Boundary terms in a cluster bound for the attractive Hubbard model on the square lattice of columnar dimers at n = 1

Spin-½ electrons move on an infinite two-dimensional lattice with sites A and B in each cell. Each cell's bonds, with the far end's cell offset in brackets, are of three types:
  α (dimers): A–B, with t = 1
  β (between dimers): B–A(1,0), with t = 0.5
  γ (between dimers): A–A(0,1), B–B(0,1), with t = 0.5
Each site has four bonds.

  H = −Σ_bonds t T_ij + Σ_sites (U/2) q_i²,

with T_ij = Σ_σ (c†_iσ c_jσ + h.c.) and q_i = n_i − 1. Here U = −4. There is n = 1 electron per site, and e is the ground-state energy per site.

Take the cluster A00 B00 A01 B01 B02 A11, with sites numbered 1 to 6 in that order. Sites are named by position, so B10 is site B of cell (1,0). Which equalities between the means of equivalent operators raise its lower bound on e most, once the weights of H's own terms are optimized?

Bounds are rounded outwards (lower ones down, upper ones up). Gaps and percentages come from the printed numbers.

Averaging a ground state over the lattice's symmetries keeps its energy and gives equivalent terms equal means. All sites are equivalent. So if a cluster operator h has the same total coefficient, for each type of term, as one cell of H, then 2e = ⟨h⟩, which is at least the lowest level λ of h over all sectors of particle number and Sᶻ. Particle–hole symmetry makes a chemical potential unnecessary. A cluster's means refer to the lowest state of h, or to a mixture if there are several. The cluster has the bonds α 12 34, β 46, γ 13 24 45. Equal weights give
  h = −0.5(T_12 + T_34 + T_46) − (1/3)(T_13 + T_24 + T_45) − (2/3)(q_1² + q_2² + q_3² + q_4² + q_5² + q_6²),
and e ≥ −2.7669. The largest sector has 400 states. Some of the means that should agree are (uncertified)
  q_1² 0.759, q_2² 0.777, q_3² 0.836, q_4² 0.690, q_5² 0.927, q_6² 0.806;
  T_12 1.483, T_34 0.909;
  T_13 0.511, T_24 0.328, T_45 0.659.
The optimized weights round to
  h = −0.16 T_12 − 0.84 T_34 − 0.5 T_46 − 0.22 T_13 − 0.47 T_24 − 0.31 T_45 − 0.33 q_1² − 0.09 q_2² − 0.66 q_3² − 2.81 q_4² + 0.01 q_5² − 0.12 q_6².
With 0, 1, 2, … electrons the lowest levels are about −4.00, −4.23, −5.10, −5.11, −5.225, −5.221, −5.225, −5.221, −5.225, −5.11, −5.10, −4.23, −4.00. The proved minimum gives e ≥ −5.2246/2 = −2.6123. A separate certificate, not shown, has less rounded coefficients, and its own minimum over all particle numbers gives −2.6122.

Upper bounds come from trial states. Uncorrelated sites, filled at random so as to minimize just the on-site terms, have energy −2. A BCS state (on-site pair amplitudes up to 0.41) gives e ≤ −2.3963. Separate strips holding 7/8 of the bonds, in matrix-product states of bond dimension 120, give e ≤ −2.4667. A gap is the distance from a lower bound to −2.4667, relative to the energy −2 + 2.4667 = 0.4667 gained over the uncorrelated sites.

If operators F and G are equivalent in the lattice, a multiple of F − G may be added to h, and the best one forces ⟨F⟩ = ⟨G⟩. We write P_ij = c†_i↑ c†_i↓ c_j↓ c_j↑ + h.c., X_ij = Σ_σ (c†_iσ c_jσ + h.c.)(n_i,−σ − ½) and R_kij = c†_k↑ c†_k↓ (c_i↓ c_j↑ + c_j↓ c_i↑) + h.c. For the five types of operator whose means disagree most, among simple ones on up to three orbitals, imposing just the most violated relation gives
  q_1 T_23 − q_4 T_35, with mean 0.252: e ≥ −2.6100;
  R_435 − R_123, with mean 0.248: e ≥ −2.6075;
  X_35 − X_23, with mean 0.158: e ≥ −2.6008;
  X_62 − X_56, with mean 0.144: e ≥ −2.6088;
  q_2 T_35 − q_5 T_23, with mean 0.117: e ≥ −2.6122.
Each step below makes such trials and keeps the best, reoptimizing all coefficients. An arrow is a translation, and ~ another symmetry.
step | F | G | their sites | ⟨F⟩, ⟨G⟩ before | both after | lower bound | its rise as a share of the starting gap
1 | X_35 | X_23 | A01 B02 ~ B00 A01 | −0.013, −0.171 | −0.101 | −2.6008 | 7.8%
2 | X_62 | X_56 | A11 B00 ~ B02 A11 | −0.020, −0.183 | −0.038 | −2.5969 | 2.7%
3 | X_41 | X_23 | B01 A00 ~ B00 A01 | −0.028, −0.092 | −0.050 | −2.5925 | 3.0%
4 | q_1 T_23 | q_4 T_35 | A00 B00 A01 ~ B01 A01 B02 | −0.066, −0.230 | −0.213 | −2.5920 | 0.3%
5 | P_35 | P_14 | A01 B02 → A00 B01 | 0.335, 0.109 | 0.102 | −2.5909 | 0.8%
6 | q_3 q_5 | q_1 q_4 | A01 B02 → A00 B01 | 0.245, 0.084 | 0.089 | −2.5900 | 0.6%
7 | R_435 | R_314 | B01 A01 B02 ~ A01 A00 B01 | 0.225, 0.109 | 0.164 | −2.5853 | 3.2%
8 | R_456 | R_426 | B01 B02 A11 ~ B01 B00 A11 | 0.279, 0.175 | 0.219 | −2.5837 | 1.1%
9 | X_14 | X_32 | A00 B01 ~ A01 B00 | −0.034, −0.111 | −0.058 | −2.5802 | 2.4%

At step 3 the largest mismatch, 0.161 between q_1 T_23 and q_4 T_35, would have gained 0.0004, against 0.0044 for the one kept.

Optimizing the weights of H's terms imposes 8 relations and gives −2.6122. Whole families, with S_i the spin at i, Y_ij = Σ_σ (c†_iσ c_jσ + h.c.)(n_i,−σ − n_j,−σ)² and S_ij = ½ c†_i σ c_j + h.c. (σ being the Pauli matrices), add to that:
family | more relations | lower bound | share of that gap closed
+ X_ij | 9 | −2.5865 | 18%
+ S_k·S_ij | 11 | −2.5889 | 16%
+ q_k² S_i·S_j | 24 | −2.5960 | 11%
+ q_k² T_ij | 13 | −2.5972 | 10%
+ R_kij | 11 | −2.5988 | 9.2%
+ S_i·S_j | 6 | −2.5992 | 8.9%
+ q_k T_ij | 11 | −2.6043 | 5.4%
+ Y_ij | 3 | −2.6064 | 4.0%
+ P_ij | 6 | −2.6068 | 3.7%
+ q_i² q_j² | 6 | −2.6088 | 2.3%
+ q_i q_j | 6 | −2.6106 | 1.1%
+ the families on up to two orbitals together | 36 | −2.5806 | 22%
+ the families on up to three orbitals together | 106 | −2.5678 | 31%
The first eight families' largest mismatches at the optimized weights are X_35 −0.013 against X_23 −0.171; S_4·S_35 −0.074 against S_2·S_14 −0.119; q_2² S_1·S_4 −0.003 against q_4² S_2·S_3 −0.023; q_2² T_13 0.530 against q_3² T_45 0.437; R_435 0.288 against R_123 0.040; S_1·S_4 −0.002 against S_2·S_3 −0.028; q_1 T_23 −0.035 against q_4 T_35 −0.287; Y_13 0.433 against Y_45 0.349.
The last row took 12 s from a warm start, and the nine chosen relations reach 72% of its gain over their starting point.

The gap 0.1011 of the best bound splits among the terms of H by the difference of their uncertified means:
term | coefficient per site | mean in the bound | in the best trial state | part of the gap
q_i² | −2 | 0.781 | 0.846 | −0.130
T_ij on α bonds | −0.5 | 1.141 | 1.309 | −0.084
T_ij on β bonds | −0.25 | 0.849 | 0.247 | 0.151
T_ij on γ bonds | −0.5 | 0.445 | 0.117 | 0.164

Result: −2.5678 ≤ e ≤ −2.4667, a gap of 22%. The lower bound comes from adding the families on up to three orbitals together, by a separate certificate that is not shown. The best mean-field energy found, −2.3963, is too high by 0.0704 to 0.1715.